An electron in a spherical shell with a metal core and a Robin wall: local-energy bounds

In effective atomic units, H = −½∇² − 1/(r² − 4) acts in the 3D continuum region 2 < r < 6, with ψ = 0 at r = 2 and ∂ψ/∂r = −0.25ψ at r = 6. The potential is the attraction to the electron's image in a grounded metal core. Bound E, the lowest level with ℓ = 1, from both sides. Levels are counted within that sector.

Bounds are rounded outwards (lower ones down, upper ones up). Gaps come from the printed numbers.

Put r = 2 + 4x and write the radial function as f(x)/r. On 0 < x < 1,
  Hf = [−(x + 5x² + 8x³ + 4x⁴)f″ − 2f]/(32x + 160x² + 256x³ + 128x⁴).
The boundary conditions are f(0) = 0 and f′(1) = −(1/3)f(1). If f > 0 inside, E lies between the extremes of the local energy e = Hf/f (Barta). For e to stay finite, f needs f″(0) = −2f′(0).

For f = a₀ + a₁x + a₂x² + a₃x³ that means a₀ = 0, a₁ + a₂ = 0 and a₀ + 4a₁ + 7a₂ + 10a₃ = 0, so f = 10x − 10x² + 3x³ = x(10 − 10x + 3x²). Then e = (51 + 32x − 32x² − 36x³)/(160 + 640x + 528x² − 400x³ − 256x⁴ + 192x⁵), which is least at x = 1 and greatest at x = 0, so 5/288 ≤ E ≤ 0.31875.

Degree 4 allows:
  f = x(6 − 6x + 7x² − 4x³) = 6x − 6x² + 7x³ − 4x⁴,
  f′ = 6 − 12x + 21x² − 16x³,
  f″ = −12 + 42x − 48x²,
  (32x + 160x² + 256x³ + 128x⁴)·Hf = 30x² − 80x³ − 40x⁴ + 216x⁵ + 192x⁶,
  e = (15 − 40x − 20x² + 108x³ + 96x⁴)/(96 + 384x + 400x² + 112x³ + 192x⁴ − 64x⁵ − 256x⁶).
Expand both polynomials in x^j(1 − x)^(6 − j):
j | numerator | denominator | ratio
0 | 15 | 96 | 0.156
1 | 50 | 960 | 0.052
2 | 5 | 3760 | 0.001
3 | −72 | 7472 | −0.010
4 | 125 | 8208 | 0.015
5 | 326 | 4752 | 0.069
6 | 159 | 864 | 0.184
The denominators are positive, so f has no other zero and e is a weighted mean of the ratios. Rows 3 and 6, rounded outwards, prove −0.010 ≤ E ≤ 0.185.

Degree 9 does better:
  f = x(15 − 15x + 24x² − 54x³ + 88x⁴ − 102x⁵ + 77x⁶ − 33x⁷ + 6x⁸) = 15x − 15x² + 24x³ − 54x⁴ + 88x⁵ − 102x⁶ + 77x⁷ − 33x⁸ + 6x⁹,
  f′ = 15 − 30x + 72x² − 216x³ + 440x⁴ − 612x⁵ + 539x⁶ − 264x⁷ + 54x⁸,
  f″ = −30 + 144x − 648x² + 1760x³ − 3060x⁴ + 3234x⁵ − 1848x⁶ + 432x⁷,
  (32x + 160x² + 256x³ + 128x⁴)·Hf = 36x² + 120x³ + 556x⁴ − 1308x⁵ + 782x⁶ + 2964x⁷ − 4758x⁸ − 324x⁹ + 3936x¹⁰ − 1728x¹¹,
  e = (18 + 60x + 278x² − 654x³ + 391x⁴ + 1482x⁵ − 2379x⁶ − 162x⁷ + 1968x⁸ − 864x⁹)/(240 + 960x + 1104x² + 96x³ − 800x⁴ + 32x⁵ + 880x⁶ − 1792x⁷ + 784x⁸ + 1184x⁹ − 1344x¹⁰ + 384x¹¹).
Expand both polynomials in x^j(1 − x)^(11 − j):
j | numerator | denominator | ratio
0 | 18 | 240 | 0.07500
1 | 258 | 3600 | 0.07167
2 | 1868 | 23904 | 0.07815
3 | 7518 | 92832 | 0.08099
4 | 18307 | 234112 | 0.07820
5 | 30175 | 402336 | 0.07500
6 | 36564 | 481552 | 0.07593
7 | 31646 | 401712 | 0.07878
8 | 17753 | 227968 | 0.07787
9 | 6105 | 84096 | 0.07260
10 | 1330 | 18144 | 0.07330
11 | 138 | 1728 | 0.07986
Rows 1 and 3, rounded outwards, prove 0.07166 ≤ E ≤ 0.08099. Subdivision sharpens that to 0.07424 ≤ E ≤ 0.07987, with e least near x = 0.04.

The next level in the sector is Δ ≈ 0.577 higher. Polynomials fitted to flatten e about a numerical solution's energy, checked exactly, give:
degree | lower | upper | gap/Δ | seconds
5 | 0.045 | 0.115 | 0.12 | 0.009
7 | 0.0724 | 0.0810 | 0.015 | 0.01
9 | 0.07602 | 0.07698 | 0.0017 | 0.01
11 | 0.076438 | 0.076536 | 1.7e-4 | 0.02
14 | 0.0764845 | 0.0764875 | 5.2e-6 | 0.02
17 | 0.076485948 | 0.076486027 | 1.4e-7 | 0.03

At E ≈ 0.07649 the eigenfunction's series begins x − x² + 1.59x³ − 3.73x⁴ + 7.57x⁵, and f/15 begins x − x² + 1.6x³ − 3.6x⁴ + 5.87x⁵. The printed f of degree 9 has ⟨r⟩ ≈ 4.680, against 4.681 for the eigenfunction (both uncertified). Its bounds are 0.0098 Δ apart, while its mean energy is only 6.8e-7 Δ above E (from unrounded values).

Local-energy bounds on the lowest level at four values of ℓ:
ℓ | lower | upper
0 | 0.02359 | 0.02360
1 | 0.07648 | 0.07649
2 | 0.17648 | 0.17649
3 | 0.31582 | 0.31583
So E lies above the lowest level of ℓ = 0, and below every level of ℓ = 2 and 3.